Ranking 4 shapes of H₇⁶⁺

Shape I: Sites 1–7 are fixed at (0,0,0), (0,0,1), (0,1,1), (1,0,0), (1,1,1), (2,0,0) and (2,1,1), in units of 1.8.
Shape II: Sites 1–7 are fixed at (0,1,0), (1,0,0), (1,0,1), (1,1,0), (2,0,1), (2,1,1) and (3,1,1), in units of 1.8.
Shape III: Sites 1–7 are fixed at (0,0,1), (0,1,0), (0,1,1), (1,0,0), (1,0,1), (1,1,1) and (1,1,2), in units of 1.8.
Shape IV: Sites 1–7 are fixed at (0,0,1), (0,1,0), (0,1,1), (0,2,1), (1,2,0), (1,2,1) and (2,2,1), in units of 1.8.
Each site holds a proton. An electron in ℝ³ has H = −½Δ − Σ Zᵢ/rᵢ in atomic units, Zᵢ being the 7 charges and rᵢ its distances to them. How do I, II, III and IV rank by the ground energy E, and by E + U with the nuclear repulsion U?

Bounds are rounded outwards (lower ones down, upper ones up). Differences and the percentage come from the printed bounds.

First, each one's point group, its repulsion, and the upper bound from an atomic orbital exp(−Zᵢrᵢ) on the best site:
I (Cs): U = 6/1.8 + 5/√6.48 + 4/√9.72 + 2/3.6 + 2/√16.2 + 2/√19.44 is in [8.086588, 8.086589]. Site 4 feels the potential 2/1.8 + 2/2.55 + 2/3.12 ≈ 2.54, and gives E ≤ −2.93.
II (C₁): U = 6/1.8 + 6/√6.48 + 3/√9.72 + 3/√16.2 + 2/√19.44 + 1/√32.4 is in [8.027253, 8.027254]. Site 3 feels the potential 2/1.8 + 2/2.55 + 1/3.12 + 1/4.02 ≈ 2.46, and gives E ≤ −2.86.
III (Cs): U = 7/1.8 + 9/√6.48 + 3/√9.72 + 2/√16.2 is in [8.883577, 8.883578]. Site 6 feels the potential 3/1.8 + 3/2.55 ≈ 2.84, and gives E ≤ −3.19.
IV (Cs): U = 6/1.8 + 6/√6.48 + 2/√9.72 + 2/3.6 + 2/√16.2 + 2/√19.44 + 1/√25.92 is in [8.034343, 8.034344]. Site 3 feels the potential 3/1.8 + 1/2.55 + 1/3.12 + 1/4.02 ≈ 2.63, and gives E ≤ −2.98.

By Lieb's monotonicity theorem, E can't fall if none of the 21 distances shrinks. No matching of equal nuclei does that for any two of I, II, III and IV.

Write E = −k²/2. Relative to −½Δ + k²/2, each k/rᵢ has the eigenvalue 1/n on the nth shell of Sturmians (hydrogen orbitals with exponent k) about its site. Raising these to 1/(N+1) past shell N can only strengthen the attraction, and dropping them only weaken it, so finite matrices enclose E (Birman–Schwinger). The table has these enclosures, and how many of the 6 pairs they order.
N | I | II | III | IV | by E | by E+U | time
2 | [−4.66, −1.92] | [−4.66, −1.95] | [−4.71, −2.19] | [−4.67, −1.95] | 0 | 0 | 0.1 s
4 | [−3.42, −2.96] | [−3.45, −2.94] | [−3.72, −3.40] | [−3.47, −2.96] | 0 | 3 | 0.2 s
6 | [−3.326, −3.252] | [−3.347, −3.249] | [−3.676, −3.638] | [−3.368, −3.276] | 3 | 4 | 0.5 s
8 | [−3.314, −3.290] | [−3.333, −3.306] | [−3.668, −3.651] | [−3.354, −3.328] | 4 | 5 | 3.0 s

N = 8 leaves open I/II, II/IV in E, and II/IV in E + U. The ground state is invariant under its point group, and the same shells give a floor ρ under the second invariant level. So an invariant Gaussian trial function with variance σ² has Temple's E ≥ ⟨H⟩ − σ²/(ρ − ⟨H⟩).
I: 421 functions (30 s) give E ≤ ⟨H⟩ ≤ −3.305375 and σ² ≤ 7.29×10⁻⁵; with ρ = −2.86, E(I) ≥ −3.305375 − 7.29×10⁻⁵/0.445375 ≥ −3.30554.
II: 791 functions (45 s) give E ≤ ⟨H⟩ ≤ −3.323720 and σ² ≤ 4.85×10⁻⁵; with ρ = −2.94, E(II) ≥ −3.323720 − 4.85×10⁻⁵/0.38372 ≥ −3.32385.
IV: 421 functions (26 s) give E ≤ ⟨H⟩ ≤ −3.3451136 and σ² ≤ 4.51×10⁻⁵; with ρ = −2.64, E(IV) ≥ −3.3451136 − 4.51×10⁻⁵/0.7051136 ≥ −3.345178.

With the best bounds above, the differences in E are IV − III in [0.305, 0.323], II − IV in [0.02126, 0.02146] and I − II in [0.01818, 0.01848]. So III < IV < II < I. The widest enclosure is 4.9% of the least difference between III and I, 0.34546. Despite a smaller U, II binds the electron better than I and IV binds the electron better than I. The single orbitals wrongly put I below II. The differences in E + U are II − IV in [0.01417, 0.01437], I − II in [0.07751, 0.07782] and III − I in [0.434, 0.452]. So IV < II < I < III. IV beats II although its nuclei repel more.